Three Coulomb attractions of strengths 1, 4 and 2 between masses 1, 3 and 4

In the 3D continuum (ħ = 1), three particles with masses 1, 3 and 4 have
H = p₁²/2 + p₂²/6 + p₃²/8 − 1/r₁₂ − 4/r₁₃ − 2/r₂₃.
E is the bottom of the spectrum at zero total momentum.

Final and intermediate bounds are rounded outwards (lower ones down, upper ones up), with their coefficients rounded in the safe direction and the minima after the result to the nearest. Gaps come from the printed bounds.

1. Pairs. If the momentum k is conjugate to a separation r, then ak² − g/r is a hydrogen atom, so at least −g²/(4a). A sum of such terms is at least the sum of their minima. If each particle splits its kinetic energy equally among its pairs, they get a = 1/3, 5/16, 7/48, and E ≥ −(1/(1/3) + 16/(5/16) + 4/(7/48))/4 = −2857/140 ≥ −20.41.

2. Pairs at zero total momentum. Each of these momenta is conjugate to its pair's separation, and is squared using p₁ + p₂ + p₃ = 0:
k₁₂ = 0.6p₁ − 0.4p₂, k₁₂² = 0.6p₁² + 0.4p₂² − 0.24p₃²
k₁₃ = 0.8p₁ − p₃/5, k₁₃² = 0.8p₁² − 0.16p₂² + p₃²/5
k₂₃ = 0.8p₂ − p₃/5, k₂₃² = −0.16p₁² + 0.8p₂² + p₃²/5
The kinetic energy is at least 0.15k₁₂² + 0.56k₁₃² + 0.245k₂₃², term by term:
p₁²: 0.6·0.15 + 0.8·0.56 − 0.16·0.245 ≤ 1/2
p₂²: 0.4·0.15 − 0.16·0.56 + 0.8·0.245 ≤ 1/6
p₃²: −0.24·0.15 + 0.2·0.56 + 0.2·0.245 = 1/8
So E ≥ −(1/0.15 + 16/0.56 + 4/0.245)/4 = −1895/147 ≥ −12.90.

3. Local energy. The positive ψ = exp(−3r₁₂/4 − 3.2r₁₃ − 24r₂₃/7) cancels every 1/r, and by Barta's inequality E is at least the least value of
Hψ/ψ = −3/8 − 6.4 − 24/7 − 2.4·cos θ₁ − (6/7)·cos θ₂ − (96/35)·cos θ₃,
where θᵢ is the triangle's angle at i. With unit vectors eᵢ along the opposite sides, taken round the triangle, Σ wᵢ cos θᵢ = w₁w₂w₃(Σ 1/wᵢ² − |Σ eᵢ/wᵢ|²)/2. Here that vector's length is at least 7/6 − 35/96 − 5/12 ≥ 0, so the cosine terms are largest on a line with particle 2 in the middle, where they give 96/35 + 2.4 − 6/7 = 30/7. So E ≥ −14.49.

4. A trial state. Any state's mean energy bounds E from above. Put r₁₂ = x + y, r₁₃ = x + z, r₂₃ = y + z, with volume r₁₂r₁₃r₂₃ dx dy dz. For the weight exp(−αx − βy − γz), let Π = αβγ. In units of 1/Π³, the overlap (the integral of 1) is 2(α + β + γ)(αβ + αγ + βγ) − 4Π, and the integral of 1/r₁₂ is 2α²β² + (α + β + γ)Π. By parts, ψ = e^(−F) has ⟨p²⟩ = ⟨∇²F⟩/2. Take ψ = exp(−r₁₂ − 3r₁₃ − 7r₂₃/2).
ψ² has (α, β, γ) = (8, 9, 13), Π = 936 and overlap 2·30·293 − 4·936 = 13836. 1/r₁₂ gives 2·72² + 28080 = 38448, 1/r₁₃ gives 2·104² + 28080 = 49712 and 1/r₂₃ gives 2·117² + 28080 = 55458.
Then p₁² gives 38448 + 3·49712 = 187584, p₂² gives 38448 + (7/2)·55458 = 232551 and p₃² gives 3·49712 + (7/2)·55458 = 343239. The kinetic energy is (1/2)·187584 + (1/6)·232551 + (1/8)·343239 = 1403643/8 and the net attraction is 38448 + 4·49712 + 2·55458 = 348212.
Multiplying the exponents by λ gives ⟨H⟩ ≤ 12.682λ² − 25.167λ. At λ ≈ 0.9922, E ≤ −25.167²/(4·12.682) ≤ −12.48.

Result: −12.90 ≤ E ≤ −12.48. Relative to the trial state's total binding, 12.48, the gaps are 63.5% (equal shares), 3.4% (tuned shares) and 16.1% (local energy). A large basis gives −12.50 (uncertified), 0.4 above the lower bound and 0.02 below the upper.

Since ⟨k²⟩ ≥ ⟨1/r⟩², step 2 also shows that the true ground state has Σ a(⟨1/r⟩ − g/(2a))² ≤ 12.90 − 12.48 = 0.42. Hence
⟨1/r₁₂⟩ lies within √(0.42/0.15) of 1/(2·0.15), so between 1.66 and 5.01; the trial state has 2.76.
⟨1/r₁₃⟩ lies within √(0.42/0.56) of 4/(2·0.56), so between 2.70 and 4.44; the trial state has 3.56.
⟨1/r₂₃⟩ lies within √(0.42/0.245) of 2/(2·0.245), so between 2.77 and 5.40; the trial state has 3.98.

Second case. Three particles with masses 1, 3 and 4 have
H = p₁²/2 + p₂²/6 + p₃²/8 − 1/r₁₂ − 6/r₁₃ − 1/r₂₃.

1. Pairs. If each particle splits its kinetic energy equally among its pairs, they get a = 1/3, 5/16, 7/48, and E ≥ −(1/(1/3) + 36/(5/16) + 1/(7/48))/4 = −4377/140 ≥ −31.27.

2. Pairs at zero total momentum.
k₁₂ = p₁/4 − 3p₂/4, k₁₂² = p₁²/4 + 3p₂²/4 − 3p₃²/16
k₁₃ = 3p₁/4 − p₃/4, k₁₃² = 3p₁²/4 − 3p₂²/16 + p₃²/4
k₂₃ = 0.97p₂ − 0.03p₃, k₂₃² = −0.0291p₁² + 0.97p₂² + 0.03p₃²
The kinetic energy is at least 0.176k₁₂² + 0.613k₁₃² + 0.154k₂₃², term by term:
p₁²: (1/4)·0.176 + (3/4)·0.613 − 0.0291·0.154 ≤ 1/2
p₂²: (3/4)·0.176 − (3/16)·0.613 + 0.97·0.154 ≤ 1/6
p₃²: −(3/16)·0.176 + (1/4)·0.613 + 0.03·0.154 ≤ 1/8
So E ≥ −(1/0.176 + 36/0.613 + 1/0.154)/4 ≥ −17.73.

3. Local energy. The positive ψ = exp(−3r₁₂/4 − 4.8r₁₃ − 12r₂₃/7) cancels every 1/r, and by Barta's inequality E is at least the least value of
Hψ/ψ = −3/8 − 14.4 − 6/7 − 3.6·cos θ₁ − (3/7)·cos θ₂ − (72/35)·cos θ₃,
where θᵢ is the triangle's angle at i. With unit vectors eᵢ along the opposite sides, taken round the triangle, Σ wᵢ cos θᵢ = w₁w₂w₃(Σ 1/wᵢ² − |Σ eᵢ/wᵢ|²)/2. Here that vector's length is at least 7/3 − 5/18 − 35/72 ≥ 0, so the cosine terms are largest on a line with particle 2 in the middle, where they give 3.6 + 72/35 − 3/7 = 183/35. So E ≥ −20.87.

4. A trial state. Take ψ = exp(−r₁₂/2 − 3r₁₃ − 3r₂₃/2).
ψ² has (α, β, γ) = (7, 4, 9), Π = 252 and overlap 2·20·127 − 4·252 = 4072. 1/r₁₂ gives 2·28² + 5040 = 6608, 1/r₁₃ gives 2·63² + 5040 = 12978 and 1/r₂₃ gives 2·36² + 5040 = 7632.
Then p₁² gives (1/2)·6608 + 3·12978 = 42238, p₂² gives (1/2)·6608 + (3/2)·7632 = 14752 and p₃² gives 3·12978 + (3/2)·7632 = 50382. The kinetic energy is (1/2)·42238 + (1/6)·14752 + (1/8)·50382 = 358505/12 and the net attraction is 6608 + 6·12978 + 7632 = 92108.
Multiplying the exponents by λ gives ⟨H⟩ ≤ 7.3368λ² − 22.619λ. At λ ≈ 1.541, E ≤ −22.619²/(4·7.3368) ≤ −17.43.

Result: −17.73 ≤ E ≤ −17.43. Relative to the trial state's total binding, 17.43, the gaps are 79.4% (equal shares), 1.7% (tuned shares) and 19.7% (local energy). A large basis gives −17.46 (uncertified).

In the trial state at λ = 1.541, ⟨p₁²⟩ ≈ 24.632, ⟨p₂²⟩ ≈ 8.6030 and ⟨p₃²⟩ ≈ 29.381. The pair terms of step 2 then average:
12: 0.176·7.1013 − 2.5007 ≈ −1.25, against the minimum −1.42
13: 0.613·24.206 − 6·4.9114 ≈ −14.63, against the minimum −14.68
23: 0.154·8.5095 − 2.8882 ≈ −1.58, against the minimum −1.62

Third case. Three particles with masses 1, 3 and 4 have
H = p₁²/2 + p₂²/6 + p₃²/8 − 2/r₁₂ − 1/r₁₃ − 3/r₂₃.

1. Pairs. If each particle splits its kinetic energy equally among its pairs, they get a = 1/3, 5/16, 7/48, and E ≥ −(4/(1/3) + 1/(5/16) + 9/(7/48))/4 = −673/35 ≥ −19.229.

2. Pairs at zero total momentum.
k₁₂ = 0.9p₁ − p₂/10, k₁₂² = 0.9p₁² + p₂²/10 − 0.09p₃²
k₁₃ = 0.9p₁ − p₃/10, k₁₃² = 0.9p₁² − 0.09p₂² + p₃²/10
k₂₃ = p₂/2 − p₃/2, k₂₃² = −p₁²/4 + p₂²/2 + p₃²/2
The kinetic energy is at least 0.426k₁₂² + 0.208k₁₃² + 0.285k₂₃², term by term:
p₁²: 0.9·0.426 + 0.9·0.208 − (1/4)·0.285 ≤ 1/2
p₂²: 0.1·0.426 − 0.09·0.208 + (1/2)·0.285 ≤ 1/6
p₃²: −0.09·0.426 + 0.1·0.208 + (1/2)·0.285 ≤ 1/8
So E ≥ −(4/0.426 + 1/0.208 + 9/0.285)/4 ≥ −11.445.

3. Local energy. The positive ψ = exp(−3r₁₂/2 − 0.8r₁₃ − 36r₂₃/7) cancels every 1/r, and by Barta's inequality E is at least the least value of
Hψ/ψ = −3/2 − 0.4 − 54/7 − 1.2·cos θ₁ − (18/7)·cos θ₂ − (36/35)·cos θ₃,
where θᵢ is the triangle's angle at i. Dropping the square leaves ((18/7)·1.2/(36/35) + (18/7)·(36/35)/1.2 + 1.2·(36/35)/(18/7))/2 = 6963/2450. So E ≥ −12.457.

4. A trial state. Take ψ = exp(−r₁₂/2 − r₁₃/2 − 2r₂₃).
ψ² has (α, β, γ) = (2, 5, 5), Π = 50 and overlap 2·12·45 − 4·50 = 880. 1/r₁₂ gives 2·10² + 600 = 800, 1/r₁₃ gives 2·10² + 600 = 800 and 1/r₂₃ gives 2·25² + 600 = 1850.
Then p₁² gives (1/2)·800 + (1/2)·800 = 800, p₂² gives (1/2)·800 + 2·1850 = 4100 and p₃² gives (1/2)·800 + 2·1850 = 4100. The kinetic energy is (1/2)·800 + (1/6)·4100 + (1/8)·4100 = 9575/6 and the net attraction is 2·800 + 800 + 3·1850 = 7950.
Multiplying the exponents by λ gives ⟨H⟩ ≤ 1.81345λ² − 9.03409λ. At λ ≈ 2.491, E ≤ −9.03409²/(4·1.81345) ≤ −11.251.

Result: −11.445 ≤ E ≤ −11.251. Relative to the trial state's total binding, 11.251, the gaps are 70.9% (equal shares), 1.7% (tuned shares) and 10.7% (local energy). A large basis gives −11.266 (uncertified).

Since ⟨k²⟩ ≥ ⟨1/r⟩², step 2 also shows that the true ground state has Σ a(⟨1/r⟩ − g/(2a))² ≤ 11.445 − 11.251 = 0.194. Hence
⟨1/r₁₂⟩ lies within √(0.194/0.426) of 2/(2·0.426), so between 1.67 and 3.03; the trial state has 2.26.
⟨1/r₁₃⟩ lies within √(0.194/0.208) of 1/(2·0.208), so between 1.43 and 3.37; the trial state has 2.26.
⟨1/r₂₃⟩ lies within √(0.194/0.285) of 3/(2·0.285), so between 4.43 and 6.09; the trial state has 5.24.